LiHe₃⁸⁺ as a long rectangle: a lower bound from the local energy of a combination of Slater functions

An electron moves around these fixed nuclei, with positions (x, y, z) in bohr:
  1: charge 3 at (0.251, 0.125, 0)
  2: charge 2 at (0.251, −0.275, 0)
  3: charge 2 at (−0.549, 0.125, 0)
  4: charge 2 at (−0.549, −0.275, 0)
E is the ground-state energy. In atomic units, without the constant repulsion between the nuclei, H = −∇²/2 + V, where V is the sum over the nuclei of −(charge)/(distance from the nucleus). Write Δ for ∇².
A variational calculation with many Gaussians gives E ≈ −14.55 (computed). The task is to prove a lower bound without a basis set.

Terms that are alike share a coefficient, and are written as sums:
  Σ is over all the nuclei
  Σ_B is over nucleus 2
  Σ_C is over nucleus 3
  Σ_K is over the pair (1, 2), 0.40 apart
  Σ_L is over the pair (3, 4), 0.40 apart
  Σ_M is over the pair (1, 3), 0.80 apart
  Σ_N is over the pair (2, 4), 0.80 apart
  Σ_O is over the pair (1, 4), 0.89 apart
  Σ_P is over the pair (2, 3), 0.89 apart
Inside a sum, a is the electron's distance from the first nucleus and b from the second. So |∇a| = 1 and Δa = 2/a, and c = ∇a·∇b is the cosine of the angle between the directions to the two nuclei. Also r² = x² + y² + z².

For a positive function P, which may have cusps but no kink across a surface, the local energy of φ = P is
  W = Hφ/φ = V − ΔP/(2P).
For any state ψ, integration by parts gives ⟨ψ|H − W|ψ⟩ = ∫|∇ψ − ψ∇φ/φ|²/2 ≥ 0, so E ≥ inf W (Barta's inequality). If P is a linear combination of fixed functions, W ≥ a given bound is one linear constraint on the coefficients for each point, so the best bound comes from linear programs, and needs no integrals. Only a few constraints are active. Adding a multiple of f to P changes W at the rate ((V − W)f − Δf/2)/P. The sum of these rates, weighted by the active constraints' Lagrange multipliers, is the rate at which the best bound starts to change, so it gives the coefficient's sign. The exception is an f that outgrows P far away, as a negative coefficient would then make P negative. Limits are for ε → 0⁺. Where W diverges, the constraint is that its leading coefficient is not negative, and the rates are those of that coefficient. The rates use the printed coefficients. Multipliers and optimized values are only computed. The multipliers add up to 1, apart from those where W diverges, and negligible ones are left out. “Proved” means that P > 0 and W ≥ the bound were verified for all configurations by interval arithmetic on boxes, with 1/r as a coordinate far away, and with each pole bounded through its coefficient. Proved bounds are rounded down, and the gaps and their percentages come from the bounds and E as printed.

Far away, W tends to −k²/2 if P falls off as exp(−kr), so the bound can only approach E if k ≤ √(−2E) ≈ 5.39. Start with equal orbitals on all the nuclei, P = Σ(exp(−5a)). At a nucleus, W has a pole with coefficient 5/P minus the charge. For one nucleus of each kind:
  nucleus 1: P ≈ 1.165, coefficient 1.292
  nucleus 2: P ≈ 1.165, coefficient 2.292
  nucleus 3: P ≈ 1.165, coefficient 2.292
  nucleus 4: P ≈ 1.165, coefficient 2.292
No pole is negative, and E ≥ −21.6 is proved, which leaves a gap of 7.1 to the computed E. W is lowest at (−0.11, −0.04, 0), 0.40 from nucleus 1, which is constraint (1).

Each new term comes from a scan of simple ones, with exponents and constants sized from the variational calculation. Every candidate in turn is added, with all the coefficients roughly optimized, and is set aside if that fails or makes them very large. One of the rest is picked by how close its bound comes to the computed E, with a penalty for a long formula. The other candidates shown are sampled afterwards, favouring those that gain, but leaving out any that beat it or nearly tie. Pairs of the candidates shown are tried too, though some may be skipped. A pair is kept only if it looks clearly better than those tried that include the term picked and have no tiny coefficient. The search also tries dropping a term that it added earlier. These tries are reported only when they are adopted.

Round 1. About 200 candidates are tried for a term βf, including these:
  f = Σ_K((a − b) exp(−5a)), Δf = Σ_K((2/a − 2/b − 20 + 10b/a + 25a − 25b + 10c) exp(−5a)).
  f = Σ_K((a − b)² exp(−2.5a − 2.5b)), Δf = Σ_K((4(a − b)/a − 5(a − b)²/a − 4(a − b)/b − 5(a − b)²/b + 4(1 − c) + 12.5(1 + c)(a − b)²) exp(−2.5a − 2.5b)).
  f = Σ_O((b − a) exp(−5b)), Δf = Σ_O((−2/a + 2/b − 20 + 10a/b − 25a + 25b + 10c) exp(−5b)).
  f = Σ_O(exp(−4a − b)), Δf = Σ_O((−8/a − 2/b + 17 + 8c) exp(−4a − b)).
  f = Σ_L(exp(−5b)/(0.3 + a)), Δf = Σ_L((−10/(b(0.3 + a)) + 25/(0.3 + a) − 2/(a(0.3 + a)²) + 10c/(0.3 + a)² + 2/(0.3 + a)³) exp(−5b)).
With all the coefficients optimized again:
  f | rate at (1) | best β | bound
  Σ_K((a − b) exp(−5a)) | 0.66 | 0.84 | −21.1
  Σ_K((a − b)² exp(−2.5a − 2.5b)) | −0.27 | −5.7 | −20.4
  Σ_O((b − a) exp(−5b)) | 2.0 | 0.72 | −20.4
  Σ_O(exp(−4a − b)) | 2.5 | 5.0 | −18.0
  Σ_L(exp(−5b)/(0.3 + a)) | −1.1 | −0.28 | −21.2
Keep Σ_O(exp(−4a − b)), so that P = Σ(exp(−5a)) + β Σ_O(exp(−4a − b)).
With β = 5, E ≥ −18.1 is proved, which leaves a gap of 3.6.
At the optimum, the active constraints are:
  (1) (−0.32, −0.03, 0), 0.28 from nucleus 3: multiplier 0.76
  (2) (0.25, −0.13, 0), 0.15 from nucleus 2: multiplier 0.24

Round 2. About 200 candidates are tried for a term γf, including these:
  f = Σ_N(exp(−2.5a − 5b)), Δf = Σ_N((−5/a − 10/b + 31.25 + 25c) exp(−2.5a − 5b)).
  f = Σ_N(ab exp(−2.5a − 2.5b)), Δf = Σ_N((2a/b + 2b/a − 5a(2 + c) − 5b(2 + c) + 2c + 12.5ab(1 + c)) exp(−2.5a − 2.5b)). It outgrows P far away, so γ ≥ 0.
  f = Σ_N(exp(−5a − 5b)), Δf = Σ_N((−10/a − 10/b + 50 + 50c) exp(−5a − 5b)).
  f = Σ_C(exp(−5a)), Δf = Σ_C((25 − 10/a) exp(−5a)).
  f = Σ_K(exp(−5b)/(0.3 + a)), Δf = Σ_K((−10/(b(0.3 + a)) + 25/(0.3 + a) − 2/(a(0.3 + a)²) + 10c/(0.3 + a)² + 2/(0.3 + a)³) exp(−5b)).
  f = Σ_O(exp(−5a)/(1 + b)), Δf = Σ_O((−10/(a(1 + b)) + 25/(1 + b) − 2/(b(1 + b)²) + 10c/(1 + b)² + 2/(1 + b)³) exp(−5a)).
  f = Σ_L(a exp(−5b)), Δf = Σ_L((2/a − 10a/b + 25a − 10c) exp(−5b)). It outgrows P far away, so γ ≥ 0.
With all the coefficients optimized again:
  f | rates at (1), (2) | weighted sum | best γ | bound
  Σ_N(exp(−2.5a − 5b)) | 0.19, −0.051 | 0.13 | 1.3 | −18.0
  Σ_N(ab exp(−2.5a − 2.5b)) | 0.036, −0.18 | −0.016 | no gain (meaning under about 1% of what is left to gain)
  Σ_N(exp(−5a − 5b)) | 0.029, −0.0054 | 0.021 | no gain
  Σ_C(exp(−5a)) | 0.62, −0.18 | 0.43 | 0.26 | −18.0
  Σ_K(exp(−5b)/(0.3 + a)) | −0.67, 12 | 2.4 | 0.045 | −18.0
  Σ_O(exp(−5a)/(1 + b)) | −0.12, −0.42 | −0.19 | −4.5 | −17.4
  Σ_L(a exp(−5b)) | −0.67, −0.13 | −0.54 | no gain
Keep Σ_O(exp(−5a)/(1 + b)), so that P = Σ(exp(−5a)) + β Σ_O(exp(−4a − b)) + γ Σ_O(exp(−5a)/(1 + b)).
With γ = −4 and β = 7, E ≥ −17.4 is proved, which leaves a gap of 2.9.
At the optimum, the active constraints are:
  (1) (0.31, −0.08, 0), 0.20 from nucleus 2: multiplier 1
  (2) (0.251 + ε, 0.125, 0), on nucleus 1: the coefficient of 1/ε in W, multiplier 0.059

Round 3. About 200 candidates are tried for a term δf, including these:
  f = Σ_B(a² exp(−15a)), Δf = Σ_B((6 − 90a + 225a²) exp(−15a)).
  f = Σ_N((a + b) exp(−2.5a − 2.5b)), Δf = Σ_N((2/a − 5(a + b)/a + 2/b − 5(a + b)/b − 10(1 + c) + 12.5(1 + c)(a + b)) exp(−2.5a − 2.5b)). It outgrows P far away, so δ ≥ 0.
  f = y² exp(−5√(0.5 + r²))/(0.5 + r²), Δf = (2/(0.5 + r²) − 35y²/((0.5 + r²)√(0.5 + r²)) − 14y²/(0.5 + r²)² + 25r²y²/(0.5 + r²)² + 25r²y²/((0.5 + r²)²√(0.5 + r²)) + 8r²y²/(0.5 + r²)³) exp(−5√(0.5 + r²)).
  f = Σ_P(b² exp(−5a)), Δf = Σ_P((6 − 10b²/a + 25b² − 20bc) exp(−5a)). It outgrows P far away, so δ ≥ 0.
  f = z² exp(−5√(0.2 + r²))/(0.2 + r²), Δf = (2/(0.2 + r²) − 35z²/((0.2 + r²)√(0.2 + r²)) − 14z²/(0.2 + r²)² + 25r²z²/(0.2 + r²)² + 25r²z²/((0.2 + r²)²√(0.2 + r²)) + 8r²z²/(0.2 + r²)³) exp(−5√(0.2 + r²)).
With all the coefficients optimized again:
  f | rates at (1), (2) | weighted sum | best δ | bound
  Σ_B(a² exp(−15a)) | 0.040, −0.00064 | 0.040 | 2.2 | −17.30
  Σ_N((a + b) exp(−2.5a − 2.5b)) | −0.23, −0.082 | −0.23 | no gain
  y² exp(−5√(0.5 + r²))/(0.5 + r²) | −0.025, −0.00097 | −0.025 | −5.5 | −17.25
  Σ_P(b² exp(−5a)) | −0.49, −0.14 | −0.50 | no gain
  z² exp(−5√(0.2 + r²))/(0.2 + r²) | −0.17, 0 | −0.17 | −1.9 | −17.09
Keep z² exp(−5√(0.2 + r²))/(0.2 + r²), so that P = Σ(exp(−5a)) + β Σ_O(exp(−4a − b)) + γ Σ_O(exp(−5a)/(1 + b)) + δz² exp(−5√(0.2 + r²))/(0.2 + r²).
With δ = −2, γ = −5 and β = 9.3, E ≥ −17.2 is proved, which leaves a gap of 2.7.

So far, P = Σ(exp(−5a)) + 9.3 Σ_O(exp(−4a − b)) − 5 Σ_O(exp(−5a)/(1 + b)) − 2z² exp(−5√(0.2 + r²))/(0.2 + r²)
gives E ≥ −17.2. The gap is 18% of the binding energy, −E.

The search went further, and tried other values of k. Those steps are left out, as each gained little or was not proved, but they did lead to a better bound. The best one proved is E ≥ −17, which leaves a gap of 2.5, and comes from
  P = Σ(exp(−5a)) + 10.7 Σ_O(exp(−4a − b)) − 8 Σ_O(exp(−5a)/(1 + b)) − 2z² exp(−5√(0.2 + r²))/(0.2 + r²) − Σ_M((a − b) exp(−5a)).